3-state Potts model on the hyperkagome lattice, with J₁, J₂, J₂′, J₂″ and J₂‴

The infinite hyperkagome lattice has sites (1,−1,−1), (2,0,−1), (−1,1,−1), (1,0,0), (0,1,0), (−1,2,0), (−1,−1,1), (0,0,1), (2,2,1), (0,−1,2), (2,1,2), (1,2,2), repeated with periods (4,0,0), (0,4,0) and (0,0,4), with metric R² = x² + y² + z². Each site has one of 3 colours s, and H = Σ J δ(sᵢ, sⱼ), counting each pair once, with couplings labelled by symmetry class.

class | R² | example | pairs per site
1 | 2 | (1,0,0) to (0,1,0) | 2
2 | 6 | (2,0,−1) to (0,1,0) | 2
2′ | 6 | (1,0,0) to (−1,−1,1) | 1
2″ | 6 | (0,1,0) to (2,2,1) | 1
2‴ | 6 | (1,0,0) to (2,2,1) | 1

Bound the ground-state energy per site, E₀, for (J₁, J₂, J₂′, J₂″, J₂‴) = (4, 2, 1, −1, 2), (20, 12, 6, 4, 5), (5, 1, 2, 2, 3) and (5, 4, 5, 2, 5).

With spatial averages P = ⟨δ(sᵢ, sⱼ)⟩, the energy per site is E = 2J₁P₁ + 2J₂P₂ + J₂′P₂′ + J₂″P₂″ + J₂‴P₂‴. An inequality that holds in every state of a small cluster can be averaged over all the cluster's symmetry images. That makes it a linear constraint on these moments in any configuration, periodic or not. Below, a, b, c, … are the values on a cluster's sites, in order, and brackets give the classes of their pairs. Each step adds a constraint that the last optimum violates, and minimizes E again. The steps were picked from a wider search, with the final certificate known.

For (4, 2, 1, −1, 2), E = 8P₁ + 4P₂ + P₂′ − P₂″ + 2P₂‴. Term by term, E ≥ −1 at the moments (P₁, P₂, P₂′, P₂″, P₂‴) = (0, 0, 0, 1, 0).
On the tetrahedron a (1,0,0), b (0,1,0), c (−1,−1,1), d (0,0,1) [ab, ad, bd, cd in class 1; bc in 2; ac in 2′], unit weights give ⟨Σ N²⟩ = 4 + 8P₁ + 2P₂ + 2P₂′ ≥ 4+1+1, or L₁ = −1 + 4P₁ + P₂ + P₂′ ≥ 0. Here N is the total weight of the sites of one colour, and 3 integers with a given sum have the least Σ N² when as equal as possible. It was −1 at the last optimum; now linear programming gives E ≥ 0 at (0, 0, 1, 1, 0).
On the 5-site cluster a (0,1,0), b (−1,2,0), c (0,0,1), d (−2,2,1), e (−2,1,2) [ab, ac, bd, de in 1; bc, be in 2; ad in 2′; ce in 2‴; ae, cd in a further class 3, with R² = 8], weights −1, 1, 1, 2, 2 give ⟨Σ N²⟩ = 11 + 8P₁ + 6P₂ − 4P₂′ + 4P₂‴ ≥ 4+4+1, or L₂ = 1 + 4P₁ + 3P₂ − 2P₂′ + 2P₂‴ ≥ 0. It was −1; now E ≥ 1/3 at (1/12, 0, 2/3, 1, 0).
On (1,0,0), (0,1,0), (2,2,1) [ab in 1; bc in 2″; ac in 2‴], weights 1, −1, 1 give ⟨Σ N²⟩ = 3 − 2P₁ − 2P₂″ + 2P₂‴ ≥ 1, or L₃ = 1 − P₁ − P₂″ + P₂‴ ≥ 0. It was −1/12; now E ≥ 5/12 at (1/12, 0, 2/3, 11/12, 0).
On a (−2,0,−1), b (−1,−2,0), c (1,0,0), d (0,1,0), e (−1,−1,1), f (0,0,1) [be, cd, cf, df, ef in 1; ad, bf, de in 2; ce in 2′; ab in 2″; ae in 2‴; af, bc in 3; ac, bd in a further class 4′, with R² = 10], weights 1, 1, −1, 1, 2, 1 give ⟨Σ N²⟩ = 9 + 6P₁ + 8P₂ − 4P₂′ + 2P₂″ + 4P₂‴ ≥ 4+4+1, or L₄ = 3P₁ + 4P₂ − 2P₂′ + P₂″ + 2P₂‴ ≥ 0. It was −1/6; now E ≥ 6/13 at (1/13, 0, 9/13, 1, 1/13).
On a (−3,0,0), b (0,1,0), c (−1,2,0), d (−1,−1,1), e (0,0,1), f (−2,2,1) [bc, be, cf, de in 1; bd, ce in 2; bf in 2′; ad in 2″; af in 2‴; ac, ef in 3; ae, df in a further class 4, with R² = 10; ab, cd in 4′], weights −1, 1, 1, 1, 1, 1 give ⟨Σ N²⟩ = 6 + 8P₁ + 4P₂ + 2P₂′ − 2P₂″ − 2P₂‴ ≥ 4+1+1, or L₅ = 4P₁ + 2P₂ + P₂′ − P₂″ − P₂‴ ≥ 0. It was −1/13; now E ≥ 9/19 at (1/19, 1/19, 14/19, 1, 1/19).
On a (2,0,−1), b (3,1,−1), c (1,3,−1), d (1,0,0), e (0,1,0), f (3,2,0), g (2,2,1) [ab, ad, bf, de, fg in 1; ae, bd, bg in 2; af in 2′; ce, cg, eg in 2″; cf, dg in 2‴; ag, bc, df in 3; cd, ef in 4; ac, be in 4′], weights 1, 1, −2, 1, 2, 1, 1 give ⟨Σ N²⟩ = 13 + 12P₁ + 8P₂ + 2P₂′ − 8P₂″ − 2P₂‴ ≥ 4+4+1, or L₆ = 2 + 6P₁ + 4P₂ + P₂′ − 4P₂″ − P₂‴ ≥ 0. It was −15/19; now E ≥ 29/46 at (5/46, 0, 13/23, 37/46, 0).
On a (2,0,−1), b (3,1,−1), c (1,0,0), d (0,1,0), e (2,2,1), with [ab] for δ(a, b), add these lines, whose means follow the arrows:
  [ab] + [ac] + [cd] → 3P₁
  [ad] + [bc] + [be] → 3P₂
  −[de] → −P₂″
Over 3⁵ states the least sum is 0, so L₇ = 3P₁ + 3P₂ − P₂″ ≥ 0. It was −11/23; now E ≥ 1 at (0, 2/9, 7/9, 2/3, 0).
The certificate is E − 1 = L₁ + L₇ + P₁ + 2P₂‴, in which no term is negative. From above, a search of periodic cells suggests colour 1 at (0,1,−4), (2,2,−3), (0,3,−2), (2,0,−1), (3,2,0), (0,0,1), (1,2,2), (3,1,3), (1,0,4), (3,3,5), (2,1,6), (1,3,7); colour 2 at (3,2,−4), (0,0,−3), (1,2,−2), (3,1,−1), (1,0,0), (3,3,1), (2,1,2), (1,3,3), (0,1,4), (2,2,5), (0,3,6), (2,0,7); otherwise colour 3, with periods (4,0,0), (0,4,0), (0,0,12) (36-site cell). Per cell 0 of 72, 24 of 72, 24 of 36, 36 of 36 and 0 of 36 pairs are alike, and the moments are (0, 1/3, 2/3, 1, 0), so E₀ = 1.
Relative to the ordering energy (a uniformly random configuration’s energy minus this one’s), 14/3 − 1 = 11/3, the gap went 55%, 27%, 18%, 16%, 15%, 14%, 10%, 0, and dropping one constraint reopens it to 27% (L₁) or 10% (L₇). The simpler choice of colour 1 at (0,1,0), (3,2,0), (2,1,2), (0,3,2); colour 2 at (0,0,1), (2,2,1), (1,2,2), (2,0,3); otherwise colour 3, with periods (4,0,0), (0,4,0), (0,0,4) (12-site cell) has moments (1/8, 1/4, 1/4, 1/4, 0), so the certificate's nonzero terms are L₇ = 7/8 and P₁ = 1/8, and it lies 7/8 + 1/8 = 1 above the lower bound.

For (20, 12, 6, 4, 5), E = 40P₁ + 24P₂ + 6P₂′ + 4P₂″ + 5P₂‴. With L₁ to L₇, E ≥ 98/11 at (2/11, 0, 3/11, 0, 0).
On the sites of L₄, weights 1, 1, −1, 1, 1, 1 give ⟨Σ N²⟩ = 6 + 2P₁ + 6P₂ − 2P₂′ + 2P₂″ + 2P₂‴ ≥ 4+1+1, or L₈ = P₁ + 3P₂ − P₂′ + P₂″ + P₂‴ ≥ 0. It was −1/11; now E ≥ 46/5 at (1/5, 0, 1/5, 0, 0).
On the tetrahedron a (2,1,−2), b (1,0,0), c (0,1,0), d (2,2,1) [bc in 1; ab in 2′; cd in 2″; bd in 2‴; ac in 3; ad in 4′], weights −1, 1, 1, 1 give ⟨Σ N²⟩ = 4 + 2P₁ − 2P₂′ + 2P₂″ + 2P₂‴ − 2P₃ − 2P₄′ ≥ 1+1, or 1 + P₁ − P₂′ + P₂″ + P₂‴ − P₃ − P₄′ ≥ 0. On a (2,0,−1), b (3,1,−1), c (1,0,0), d (0,1,0), e (2,2,1) [ab, ac, cd in 1; ad, bc, be in 2; de in 2″; ce in 2‴; ae in 3; bd in 4′], unit weights give ⟨Σ N²⟩ = 5 + 6P₁ + 6P₂ + 2P₂″ + 2P₂‴ + 2P₃ + 2P₄′ ≥ 4+4+1, or −2 + 3P₁ + 3P₂ + P₂″ + P₂‴ + P₃ + P₄′ ≥ 0. Adding these two cancels P₃ and P₄′ and leaves L₉ = −1 + 4P₁ + 3P₂ − P₂′ + 2P₂″ + 2P₂‴ ≥ 0. It was −2/5; now E ≥ 10 at (1/7, 0, 3/7, 3/7, 0).
The certificate is E − 10 = 8L₁ + 2L₉ + 10P₂ + P₂‴. Take colour 1 where 6x + z ≡ 0, 1, 3, 10 mod 12; colour 2 for 2, 4, 5, 7; otherwise colour 3 (36-site cell). Per cell 12 of 72, 0 of 72, 12 of 36, 12 of 36 and 0 of 36 pairs are alike, and the moments are (1/6, 0, 1/3, 1/3, 0), so E₀ = 10.
Relative to the ordering energy, 79/3 − 10 = 49/3, the gap went 6.7%, 4.9%, 0, and dropping one constraint reopens it to 33% (L₁) or 4.9% (L₉). The simpler choice of colour 1 at (3,3,1), (2,0,3), (3,1,3), (1,3,3); colour 2 at (1,0,0), (3,2,0), (2,2,1), (1,2,2); otherwise colour 3, with periods (4,0,0), (0,4,0), (0,0,4) (12-site cell) has moments (1/4, 0, 0, 0, 1/2), so the certificate's nonzero terms are L₉ = 1 and P₂‴ = 1/2, and it lies 2·1 + 1/2 = 5/2 above the lower bound.

For (5, 1, 2, 2, 3), E = 10P₁ + 2P₂ + 2P₂′ + 2P₂″ + 3P₂‴. With L₁ to L₉, E ≥ 2 at (0, 1/2, 1/2, 0, 0).
On (1,0,0), (−1,2,0), (2,2,1) [ac in 2‴; ab in a further class 3′, with R² = 8; bc in 4], weights 1, −1, 1 give ⟨Σ N²⟩ = 3 + 2P₂‴ − 2P₃′ − 2P₄ ≥ 1, or 1 + P₂‴ − P₃′ − P₄ ≥ 0. On the tetrahedron a (1,0,0), b (3,−1,1), c (0,0,1), d (2,1,2) [ac in 1; ab, ad, bd in 2″; cd in 2‴; bc in 4], unit weights give ⟨Σ N²⟩ = 4 + 2P₁ + 6P₂″ + 2P₂‴ + 2P₄ ≥ 4+1+1, or −1 + P₁ + 3P₂″ + P₂‴ + P₄ ≥ 0. On a (−1,1,−1), b (1,0,0), c (0,1,0), d (−1,2,0), e (0,0,1) [ac, ad, bc, be, cd, ce in 1; ab, de in 2; ae in 2′; bd in 3′], unit weights give ⟨Σ N²⟩ = 5 + 12P₁ + 4P₂ + 2P₂′ + 2P₃′ ≥ 4+4+1, or −2 + 6P₁ + 2P₂ + P₂′ + P₃′ ≥ 0. Adding these three cancels P₃′ and P₄ and leaves L₁₀ = −2 + 7P₁ + 2P₂ + P₂′ + 3P₂″ + 2P₂‴ ≥ 0. It was −1/2, but (0, 1, 0, 0, 0) still reaches 2.
On the tetrahedron a (1,0,0), b (3,−1,1), c (0,0,1), d (2,1,2) [ac in 1; ab, ad, bd in 2″; cd in 2‴; bc in 4], unit weights give ⟨Σ N²⟩ = 4 + 2P₁ + 6P₂″ + 2P₂‴ + 2P₄ ≥ 4+1+1, or −1 + P₁ + 3P₂″ + P₂‴ + P₄ ≥ 0. On the tetrahedron a (−1,−2,0), b (1,0,0), c (2,−2,1), d (0,0,1) [bd in 1; ad in 2; bc in 2‴; ab, cd in 3; ac in 4], weights −1, 1, 1, 1 give ⟨Σ N²⟩ = 4 + 2P₁ − 2P₂ + 2P₂‴ − 2P₄ ≥ 1+1, or 1 + P₁ − P₂ + P₂‴ − P₄ ≥ 0. Adding these two cancels P₄ and leaves L₁₁ = 2P₁ − P₂ + 3P₂″ + 2P₂‴ ≥ 0. It was −1; now E ≥ 7/3 at (0, 1/2, 1/2, 1/6, 0).
On a (0,−1,−2), b (1,−1,−1), c (−2,0,−1), d (−1,1,−1), e (−1,−2,0), f (1,0,0), g (0,1,0), k (−1,−1,1), l (0,0,1), add:
  7([bf] + [dg] + [kl]) + 4([ab] + [cd] + [ek]) + [fg] + [fl] + [gl] → 36P₁
  −5([bl] + [df] + [gk]) → −15P₂
  −([bg] + [dl] + [fk]) → −3P₂′
  8([ac] + [ae] + [ce]) → 24P₂″
  8([ad] + [be] + [ck]) → 24P₂‴
  4([ag] + [cl] + [ef]) − 4([bd] + [bk] + [dk]) → 0, in class 3
Over 3⁹ states the least sum is −3, so L₁₂ = 1 + 12P₁ − 5P₂ − P₂′ + 8P₂″ + 8P₂‴ ≥ 0. It was −2/3; now E ≥ 40/17 at (1/17, 8/17, 5/17, 2/17, 0).
The certificate is E − 40/17 = (57/34)L₁ + (6/17)L₁₀ + (4/17)L₁₁ + (1/34)L₁₂ + (27/17)P₂‴. Take colour 1 at (2,0,−5), (1,2,−2), (2,0,−1), (3,6,0), (3,−5,1), (2,−2,1), (0,0,1), (2,2,1), (0,4,1), (1,−6,2), (1,−1,3), (3,1,3), (3,1,7), (1,0,8); colour 2 at (3,1,−5), (3,1,−1), (1,3,−1), (3,−2,0), (1,0,0), (2,−6,1), (3,3,1), (2,6,1), (1,−2,2), (1,2,2), (2,0,3), (0,0,5), (2,0,7), (0,0,9); otherwise colour 3, with periods (4,0,0), (0,4,4), (0,8,−8) (48-site cell). Per cell 8 of 96, 40 of 96, 12 of 48, 12 of 48 and 0 of 48 pairs are alike, and the moments are (1/12, 5/12, 1/4, 1/4, 0), so 40/17 ≤ E₀ ≤ 8/3. The gap, (6/17)·(5/12) + (4/17)·(1/2) + (1/34)·(5/3) = 16/51, comes from L₁₀ = 5/12, L₁₁ = 1/2 and L₁₂ = 5/3. The search did not close it.
Relative to the ordering energy, 19/3 − 8/3 = 11/3, the gap went 18%, 18%, 9.1%, 8.6%, and dropping one constraint widens it to 32% (L₁), 11% (L₁₀), 9.8% (L₁₁) or 9.1% (L₁₂). The simpler choice of colour 1 at (0,1,0), (3,2,0), (2,1,2), (0,3,2); colour 2 at (0,0,1), (2,2,1), (1,2,2), (2,0,3); otherwise colour 3, with periods (4,0,0), (0,4,0), (0,0,4) (12-site cell) has moments (1/8, 1/4, 1/4, 1/4, 0), so the certificate's nonzero terms are L₁₀ = 3/8, L₁₁ = 3/4 and L₁₂ = 3, and it lies (6/17)·(3/8) + (4/17)·(3/4) + (1/34)·3 = 27/68 above the lower bound.

For (5, 4, 5, 2, 5), E = 10P₁ + 8P₂ + 5P₂′ + 2P₂″ + 5P₂‴. With L₁ to L₁₂, E ≥ 8/3 at (1/4, 0, 0, 1/12, 0).
On a (−2,0,−1), b (−1,1,−1), c (1,0,0), d (0,1,0), e (−1,−1,1), f (0,0,1), add:
  [cd] + [cf] + [df] + [ef] − [ab] → 3P₁
  [ad] + [bc] + [de] → 3P₂
  [bf] + [ce] → 2P₂′
  [ae] → P₂‴
Over 3⁶ states the least sum is 1, so L₁₃ = −1 + 3P₁ + 3P₂ + 2P₂′ + P₂‴ ≥ 0. It was −1/4; now E ≥ 35/11 at (3/11, 0, 1/11, 0, 0).
On (1,0,0), (4,1,0), (2,1,2) [ac in 2″; bc in 3; ab in 4′], weights 1, −1, 1 give ⟨Σ N²⟩ = 3 + 2P₂″ − 2P₃ − 2P₄′ ≥ 1, or 1 + P₂″ − P₃ − P₄′ ≥ 0. On the tetrahedron a (3,1,−1), b (1,0,0), c (0,1,0), d (2,2,1) [bc in 1; ab, ad in 2; cd in 2″; bd in 2‴; ac in 4′], unit weights give ⟨Σ N²⟩ = 4 + 2P₁ + 4P₂ + 2P₂″ + 2P₂‴ + 2P₄′ ≥ 4+1+1, or −1 + P₁ + 2P₂ + P₂″ + P₂‴ + P₄′ ≥ 0. On a (−1,1,−1), b (1,0,0), c (0,1,0), d (−1,−1,1), e (0,0,1) [ac, bc, be, ce, de in 1; ab, cd in 2; ae, bd in 2′; ad in 3], unit weights give ⟨Σ N²⟩ = 5 + 10P₁ + 4P₂ + 4P₂′ + 2P₃ ≥ 4+4+1, or −2 + 5P₁ + 2P₂ + 2P₂′ + P₃ ≥ 0. Adding these three cancels P₃ and P₄′ and leaves L₁₄ = −2 + 6P₁ + 4P₂ + 2P₂′ + 2P₂″ + P₂‴ ≥ 0. It was −2/11; now E ≥ 10/3 at (2/9, 1/9, 0, 1/9, 0).
The certificate is E − 10/3 = (4/3)L₁₃ + L₁₄ + (1/3)P₂′ + (8/3)P₂‴. Take colour 1 where z ≡ 0 mod 3; colour 2 for 1; otherwise colour 3 (36-site cell). Per cell 24 of 72, 0 of 72, 0 of 36, 0 of 36 and 0 of 36 pairs are alike, and the moments are (1/3, 0, 0, 0, 0), so E₀ = 10/3.
Relative to the ordering energy, 10 − 10/3 = 20/3, the gap went 10%, 2.3%, 0, and dropping one constraint reopens it to 5.0% (L₁₃) or 2.3% (L₁₄). The simpler choice of colour 1 at (0,1,0), (3,2,0), (2,1,2), (0,3,2); colour 2 at (0,0,1), (2,2,1), (1,2,2), (2,0,3); otherwise colour 3, with periods (4,0,0), (0,4,0), (0,0,4) (12-site cell) has moments (1/8, 1/4, 1/4, 1/4, 0), so the certificate's nonzero terms are L₁₃ = 5/8, L₁₄ = 3/4 and P₂′ = 1/4, and it lies (4/3)·(5/8) + 3/4 + (1/3)·(1/4) = 5/3 above the lower bound.

The searches whose results were kept took 0.9 s.